Exactly solvable pieces for the SU(5) Heisenberg model on the square-hexagon-dodecagon lattice with the short diagonals of its dodecagons, J = (1, 3/4, 1/3, 1)

SU(5) spins, each with five colours, sit on the infinite square-hexagon-dodecagon lattice with the short diagonals of its dodecagons. Its 2D cell has twelve sites (A1 to A12), and A9(1,0) is A9 shifted by (1,0) cells. Each cell's 30 bonds form four symmetry classes:
class 1, J₁ = 1: A1–A9(1,0), A2–A12(1,0), A3–A11(1,−1), A4–A10(0,1), A5–A6(−1,1), A7–A8(0,−1) (making dimers)
class 2, J₂ = 3/4: A1–A2, A3–A6, A4–A8, A5–A11, A7–A10, A9–A12 (making dimers)
class 3, J₃ = 1/3: A1–A3, A2–A8, A4–A11, A5–A12, A6–A7, A9–A10 (making dimers)
class 4, J₄ = 1: A1–A6, A1–A8, A2–A3, A2–A4, A3–A7, A4–A5, A5–A9, A6–A10, A7–A9, A8–A11, A10–A12, A11–A12 (short diagonals, making hexagons)
H = Σ J Pᵢⱼ counts each bond once, and Pᵢⱼ swaps two sites' colours. Bound the ground-state energy per site, e.

Decimal bounds are rounded outwards (lower ones down, upper ones up). Gaps and percentages come from the printed numbers.

Let pₖ be the mean of ⟨P⟩ over class k. The classes have 1/2, 1/2, 1/2 and 1 bonds per site, so e = (1/2)p₁ + (3/8)p₂ + (1/6)p₃ + p₄. An operator inequality on a small piece, averaged over its symmetry copies, constrains p₁, p₂, p₃ and p₄ in any state. Minimizing e under such constraints gives a lower bound. A piece's sites are numbered as listed. The sum C of all swaps within a set equals Σ (column − row) over the boxes of its Young diagram, which has at most five rows, and subsets' diagrams combine by the Littlewood–Richardson rule. Diagrams are given by row lengths, in the order of the C terms.

Single bonds allow −1 ≤ p₁, p₂, p₃, p₄ ≤ 1, so e ≥ −49/24, with the optimum p = (−1, −1, −1, −1).

Stars.
(a) On the five-arm star {A1, A2, A3, A6, A8, A9(1,0)}, P₁₂+P₁₃+P₁₄+P₁₅+P₁₆ = C(1…6) − C(2…6) has minimum −4, at [2,1⁴] [2,1³] (C = −9, −5), and next −3, for example at [2,2,1,1] [2,2,1] (C = −5, −2). Its bonds 1–6 (class 1), 1–2 (class 2), 1–3 (class 3) and 1–4, 1–5 (class 4) give p₁ + p₂ + p₃ + 2p₄ ≥ −4, which the last optimum's −5 violates.
By p₁ ≥ −1, p₂ ≥ −1, p₄ ≥ −1 and (a), e = (1/3)p₁ + (5/24)p₂ + (2/3)p₄ + (1/6)(p₁ + p₂ + p₃ + 2p₄) ≥ −1/3 − 5/24 − 2/3 − 2/3 = −15/8, now at p = (−1, −1, 0, −1).

Simplices gain nothing, as p = (−1, −1, 0, −1) still satisfies the one inequality kept for these pieces: p₂ + p₃ + p₄ ≥ −3, from equal weights on the triangle {A1, A3, A6}.

Complete multipartite pieces gain nothing, as p = (−1, −1, 0, −1) still satisfies all 3 inequalities kept for these pieces, which aren't listed here.

Pieces with weighted inner bonds.
(b) On the triangle {A1, A2, A8}, 2(P₁₂+P₁₃) − P₂₃ = 2C(1…3) − 3C(2,3) has minimum −3, at [1³] [1,1] (C = −3, −1) and [2,1] [2] (C = 0, 1), and next 3, for example at [2,1] [1,1] (C = 0, −1). Its bonds 1–2 (class 2), 2–3 (class 3) and 1–3 (class 4), counted with their weights, give 2p₂ − p₃ + 2p₄ ≥ −3, which the last optimum's −4 violates.
By p₁ ≥ −1, p₄ ≥ −1, (a) and (b), e = (19/72)p₁ + (7/18)p₄ + (17/72)(p₁ + p₂ + p₃ + 2p₄) + (5/72)(2p₂ − p₃ + 2p₄) ≥ −19/72 − 7/18 − 17/18 − 5/24 = −65/36, now at p = (−1, −2/3, −1/3, −1).

Trial states give upper bounds.
A group of n sites, antisymmetrized in n colours, has P = −1 inside. Between groups of n and m sites with s colours in common, ⟨P⟩ = s/(nm).
Colour {A1, A2, A9(1,0), A12(1,0)} with 1,2,3,4, {A3, A4(1,−1), A5(1,−1), A11(1,−1)} with 1,2,3,5 and {A6, A7, A10, A8(0,−1)} with 1,2,4,5, and repeat in every cell. Then p₁ = (4 × (−1) + 2 × 3/16)/6 = −29/48, p₂ = (4 × (−1) + 2 × 3/16)/6 = −29/48, p₃ = (2 × (−1) + 4 × 3/16)/6 = −5/24 and p₄ = (2 × (−1) + 10 × 3/16)/12 = −1/96, so e ≤ −661/1152 < −0.5737.
Colour {A1, A3, A6, A7, A10} with 1,2,3,4,5, {A2, A4, A5, A8, A11} with 1,2,3,4,5 and {A9, A12} with 1,2, and repeat in every cell. Then p₁ = 1/5, p₂ = (5 × (−1) + 1/5)/6 = −4/5, p₃ = (4 × (−1) + 2 × 1/5)/6 = −3/5 and p₄ = (6 × (−1) + 6 × 1/5)/12 = −2/5, so e ≤ −7/10 = −0.7.
Random colours have e = 49/120, and the second state gains 133/120 on that.

Each row keeps the pieces above it, except in the last column. Gaps run from the exact fractions above to the −7/10 of the second state, relative to that gain.
pieces added | inequalities kept for these pieces (the strongest for each left side) | e ≥ | gap | e ≥ from these and single bonds
single bonds | 8 | −2.0417 | 121% | −2.0417
stars | 19 | −1.8750 | 106% | −1.8750
simplices | 1 | −1.8750 | 106% | −2.0417
complete multipartite pieces | 3 | −1.8750 | 106% | −2.0417
pieces with weighted inner bonds | 61 | −1.8056 | 99.7% | −2.0417
Of the inequalities kept in all rows together, 81 aren't printed above, as no bound in the table needs them.

So −1.8056 ≤ e ≤ −0.7000. The second state leaves slack 6/5 in p₁ ≥ −1, 3/5 in p₄ ≥ −1, 2 in (a) and 6/5 in (b). Multiplied by 19/72, 7/18, 17/72 and 5/72, that is 29%, 21%, 43% and 8% of the gap of 199/180 (101% in all, owing to rounding). With e ≤ −7/10, single bonds and the lettered inequalities force p₄ ≤ 0.342.

Varying J₃ alone also uses:
  −p₂ + 2p₃ + 2p₄ ≥ −3, from weights 2 (1–2, 1–3) and −1 (2–3) on the triangle {A1, A3, A6}
The bound is then a broken line:
J₃ | optimal p | e ≥
0 to 3/4 | (−1, −2/3, −1/3, −1) | −7/4 − (1/6)J₃
3/4 to 9/8 | (−1, −1/3, −2/3, −1) | −13/8 − (1/3)J₃
9/8 to 2 | (−1, −1/2, −1, −3/4) | −23/16 − (1/2)J₃